Exactly solvable pieces for the SU(3) Heisenberg model on the bilayer dice lattice, J = (1, 1/2, 1)

SU(3) spins, each with three colours, sit on the infinite bilayer dice lattice. Its 2D cell has six sites (A1, A2, B1 to B4), and B2(1,0) is B2 shifted by (1,0) cells. Each cell's 15 bonds form three symmetry classes:
class 1, J₁ = 1: A1–B2, A1–B2(1,0), A1–B2(0,1), A1–B3, A1–B3(−1,0), A1–B3(0,−1), A2–B1, A2–B1(1,0), A2–B1(0,1), A2–B4, A2–B4(−1,0), A2–B4(0,−1) (in a layer, making separate nets)
class 2, J₂ = 1/2: B1–B2, B3–B4 (rungs, making dimers)
class 3, J₃ = 1: A1–A2 (rungs, making dimers)
H = Σ J Pᵢⱼ counts each bond once, and Pᵢⱼ swaps two sites' colours. Bound the ground-state energy per site, e.

Decimal bounds are rounded outwards (lower ones down, upper ones up). Gaps and percentages come from the printed numbers.

Let pₖ be the mean of ⟨P⟩ over class k. The classes have 2, 1/3 and 1/6 bonds per site, so e = 2p₁ + (1/6)p₂ + (1/6)p₃. An operator inequality on a small piece, averaged over its symmetry copies, constrains p₁, p₂ and p₃ in any state. Minimizing e under such constraints gives a lower bound. A piece's sites are numbered as listed. The sum C of all swaps within a set equals Σ (column − row) over the boxes of its Young diagram, which has at most three rows, and subsets' diagrams combine by the Littlewood–Richardson rule. Diagrams are given by row lengths, in the order of the C terms.

Single bonds allow −1 ≤ p₁, p₂, p₃ ≤ 1, so e ≥ −7/3, with the optimum p = (−1, −1, −1).

Stars.
(a) On the four-arm star {B1, A2, B2, A2(−1,0), A2(0,−1)}, P₁₂+P₁₃+P₁₄+P₁₅ = C(1…5) − C(2…5) has minimum −2, at [2,2,1] [2,2] (C = −2, 0) and [3,1,1] [3,1] (C = 0, 2), and next −1, at [4,1] [4] (C = 5, 6). Its bonds 1–2, 1–4, 1–5 (class 1) and 1–3 (class 2) give 3p₁ + p₂ ≥ −2, which the last optimum's −4 violates.
(b) On the six-arm star {A1, B2, B3, B2(1,0), B2(0,1), B3(−1,0), B3(0,−1)}, P₁₂+P₁₃+P₁₄+P₁₅+P₁₆+P₁₇ = C(1…7) − C(2…7) has minimum −2, at [3,3,1] [3,3] (C = 1, 3), [4,2,1] [4,2] (C = 3, 5) and [5,1,1] [5,1] (C = 7, 9), and next −1. Its six bonds of class 1 give 6p₁ ≥ −2, which the last optimum's −6 violates.
(c) On the seven-arm star {A1, A2, B2, B3, B2(1,0), B2(0,1), B3(−1,0), B3(0,−1)}, P₁₂+P₁₃+P₁₄+P₁₅+P₁₆+P₁₇+P₁₈ = C(1…8) − C(2…8) has minimum −2, at [4,3,1] [4,3] (C = 4, 6), [5,2,1] [5,2] (C = 7, 9) and [6,1,1] [6,1] (C = 12, 14), and next −1. Its bonds 1–3, 1–4, 1–5, 1–6, 1–7, 1–8 (class 1) and 1–2 (class 3) give 6p₁ + p₃ ≥ −2, which the last optimum's −7 violates.
By (a), (b) and (c), e = (1/6)(3p₁ + p₂) + (1/12)(6p₁) + (1/6)(6p₁ + p₃) ≥ −1/3 − 1/6 − 1/3 = −5/6, now at p = (−1/3, −1, 0).

Complete multipartite pieces.
(d) On the square {A1, B1, A2, B2} (opposite corners first), P₁₃+P₁₄+P₂₃+P₂₄ = C(1…4) − C(3,4) − C(1,2) has minimum −2, at [2,1,1] [2] [1,1] (C = −2, 1, −1) and [2,2] [2] [2] (C = 0, 1, 1), up to swapping like groups of sites, and next 0, for example at [2,1,1] [1,1] [1,1] (C = −2, −1, −1). Its bonds 1–4, 2–3 (class 1), 2–4 (class 2) and 1–3 (class 3) give 2p₁ + p₂ + p₃ ≥ −2, which the last optimum's −5/3 satisfies.
They gain nothing, as p = (−1/3, −1, 0) still satisfies both inequalities kept for these pieces. The other is 4p₁ ≥ −2, from equal weights on the square {A1, A1(1,0), B3, B2(1,0)} (opposite corners first).

Trial states give upper bounds.
A group of n sites, antisymmetrized in n colours, has P = −1 inside. Between groups of n and m sites with s colours in common, ⟨P⟩ = s/(nm).
Colour {A1, B2, B3(0,−1)} with 1,2,3 and {A2, B1, B4(0,−1)} with 1,2,3, and repeat in every cell. Then p₁ = (4 × (−1) + 8 × 1/3)/12 = −1/9, p₂ = 1/3 and p₃ = 1/3, so e ≤ −1/9 < −0.1111.
Random colours have e = 7/9, and the trial state gains 8/9 on that.

Each row keeps the pieces above it, except in the last column. Gaps run from the exact fractions above to the −1/9 of the trial state, relative to that gain.
pieces added | inequalities kept for these pieces (the strongest for each left side) | e ≥ | gap | e ≥ from these and single bonds
single bonds | 6 | −2.3334 | 250% | −2.3334
stars | 8 | −0.8334 | 81% | −0.8334
complete multipartite pieces | 2 | −0.8334 | 81% | −1.1667
The last column also rests on:
  for complete multipartite pieces, e = (1/6)(2p₁ + p₂ + p₃) + (5/12)(4p₁) ≥ −1/3 − 5/6 = −7/6
Of the inequalities kept in all rows together, five aren't printed above, as no bound in the table needs them.

So −0.8334 ≤ e ≤ −0.1111. The trial state leaves slack 2 in (a), 4/3 in (b) and 5/3 in (c). Multiplied by 1/6, 1/12 and 1/6, that is 46%, 15% and 38% of the gap of 13/18 (99% in all, owing to rounding). With e ≤ −1/9, single bonds and the lettered inequalities force −0.334 ≤ p₁ ≤ 0.112.

With unweighted pieces alone, the bound depends on the number of colours as follows:
colours | inequalities that decide | e ≥
2 | 3p₁ + p₂ ≥ −1 (four-arm star); 6p₁ ≥ −1 (six-arm star); 6p₁ + p₃ ≥ −1 (seven-arm star) | −5/12
3 | 3p₁ + p₂ ≥ −2 (four-arm star); 6p₁ ≥ −2 (six-arm star); 6p₁ + p₃ ≥ −2 (seven-arm star) | −5/6
4 | p₂ ≥ −1 (bond); 6p₁ ≥ −3 (six-arm star); 6p₁ + p₃ ≥ −3 (seven-arm star) | −7/6
5 | p₂ ≥ −1 (bond); 6p₁ ≥ −4 (six-arm star); 6p₁ + p₃ ≥ −4 (seven-arm star) | −3/2
6 | p₂ ≥ −1 (bond); 6p₁ ≥ −5 (six-arm star); 6p₁ + p₃ ≥ −5 (seven-arm star) | −11/6
8 | p₁ ≥ −1 (bond); p₂ ≥ −1 (bond); p₃ ≥ −1 (bond) | −7/3